A one-dimensional mixture of three Bose gases with contact repulsion

Spinless particles fill an infinite line, with ħ = 1, total density 1 and pair potentials λc δ(x − x′). We bound the ground-state energy per particle, E, at λ = 0.05, 0.2, 1 and 2.

Species | Density | Mass | c with A | c with B | c with C
A (boson) | 0.6 | 1 | 5 | 5 | 2
B (boson) | 0.3 | 1.25 | 5 | 3 | 1
C (boson) | 0.1 | 2 | 2 | 1 | 3

Bounds on E and e(γ) are rounded outwards (lower ones down, upper ones up). Gaps come from the printed numbers.

A Lieb–Liniger gas of density n, inverse mass μ and coupling g has the energy density μn³e(γ)/2, with γ = g/(μn). Here e rises from γ at weak coupling to π²/3, and is enclosed from its integral equation, at the unrounded γ. The lowest state of any symmetry is bosonic, so this is a lower bound for any set of species that share μ and g. Split H into such pieces, where the μ's of those that hold a species add to at most its 1/mass, and the g's of those that hold a pair to at most its λc. The pieces' energies add to a lower bound.

λ | Piece | n | μ | g | γ | e(γ) ≥ | Energy
0.05 | ABC | 1 | 0.24 | 0.05 | 0.208 | 0.1707 | 0.02048
0.05 | AB | 0.9 | 0.46 | 0.1 | 0.242 | 0.1949 | 0.03268
0.05 | AC | 0.7 | 0.16 | 0.05 | 0.446 | 0.3326 | 0.00913
0.05 | A | 0.6 | 0.14 | 0.05 | 0.595 | 0.4230 | 0.00640
0.05 | C | 0.1 | 0.1 | 0.05 | 5.00 | 1.768 | 0.00009
So E ≥ 0.0687. Unused coupling: AB 0.1.
0.2 | ABC | 1 | 0.26 | 0.2 | 0.769 | 0.5206 | 0.06768
0.2 | AB | 0.9 | 0.46 | 0.4 | 0.966 | 0.6224 | 0.10436
0.2 | AC | 0.7 | 0.16 | 0.2 | 1.79 | 0.9733 | 0.02671
0.2 | A | 0.6 | 0.12 | 0.2 | 2.78 | 1.292 | 0.01674
0.2 | C | 0.1 | 0.08 | 0.2 | 25.0 | 2.823 | 0.00011
So E ≥ 0.2156. Unused coupling: AB 0.4.
1 | ABC | 1 | 0.31 | 1 | 3.23 | 1.409 | 0.2184
1 | AB | 0.9 | 0.49 | 2 | 4.54 | 1.688 | 0.3015
1 | AC | 0.7 | 0.15 | 1 | 9.52 | 2.275 | 0.0585
1 | A | 0.6 | 0.05 | 1 | 33.3 | 2.929 | 0.0158
1 | C | 0.1 | 0.04 | 1 | 250 | 3.237 | 0.0001
So E ≥ 0.594. Unused coupling: AB 2.
2 | ABC | 1 | 0.32 | 2 | 6.25 | 1.951 | 0.3122
2 | AB | 0.9 | 0.48 | 4 | 9.26 | 2.255 | 0.3945
2 | AC | 0.7 | 0.18 | 2 | 15.9 | 2.604 | 0.0804
2 | A | 0.6 | 0.02 | 2 | 167 | 3.212 | 0.0069
So E ≥ 0.794. Unused coupling: AB 4, CC 2.

From above, a group of species shares one Lieb–Liniger wavefunction, with μ averaged over its particles and g over its pairs. Groups that overlap are independent, and add the mean field λc n n′ for each two of their species. Separate domains divide the line; n is then the density inside one, and its energy is weighted by its share.

λ | Group | Domain (share) | n | μ | g | γ | e(γ) ≤ | Energy
0.05 | A | 1 (0.69) | 20/23 | 1 | 0.25 | 0.288 | 0.2275 | 0.05161
0.05 | B | 2 (0.31) | 30/31 | 0.8 | 0.15 | 0.194 | 0.1600 | 0.01798
0.05 | C | 2 (0.31) | 10/31 | 0.5 | 0.15 | 0.930 | 0.6045 | 0.00157
Mean field adds 0.00484, so E ≤ 0.0760.
0.2 | A | 1 (0.68) | 15/17 | 1 | 1 | 1.13 | 0.7028 | 0.16415
0.2 | B | 2 (0.32) | 15/16 | 0.8 | 0.6 | 0.800 | 0.5372 | 0.05666
0.2 | C | 2 (0.32) | 5/16 | 0.5 | 0.6 | 3.84 | 1.552 | 0.00379
Mean field adds 0.01875, so E ≤ 0.2434.
1 | A | 1 (0.67) | 60/67 | 1 | 5 | 5.58 | 1.860 | 0.4475
1 | B | 2 (0.33) | 10/11 | 0.8 | 3 | 4.13 | 1.610 | 0.1597
1 | C | 2 (0.33) | 10/33 | 0.5 | 3 | 19.8 | 2.720 | 0.0062
Mean field adds 0.0909, so E ≤ 0.705.
2 | A | 1 (0.65) | 12/13 | 1 | 10 | 10.8 | 2.3667 | 0.6050
2 | BC | 2 (0.35) | 8/7 | 0.725 | 4.5 | 5.43 | 1.8372 | 0.3479
So E ≤ 0.953.

Method | λ = 0.05 | λ = 0.2 | λ = 1 | λ = 2
E ≥, pieces of one species (0.03 s per λ) | 0.0389 | 0.1139 | 0.262 | 0.315
E ≥, pieces of up to two species (0.05 s) | 0.0673 | 0.2096 | 0.559 | 0.734
E ≥, pieces of up to three species (0.06 s) | 0.0687 | 0.2156 | 0.594 | 0.794
E ≤, all independent | 0.0915 | 0.3240 | 1.313 | 2.416
E ≤, one group | 0.0850 | 0.2721 | 0.766 | 1.010
E ≤, all apart | 0.0836 | 0.2673 | 0.752 | 0.992
E ≤, best grouping | 0.0760 | 0.2434 | 0.705 | 0.953
best gap/upper bound | 9.6% | 11% | 16% | 17%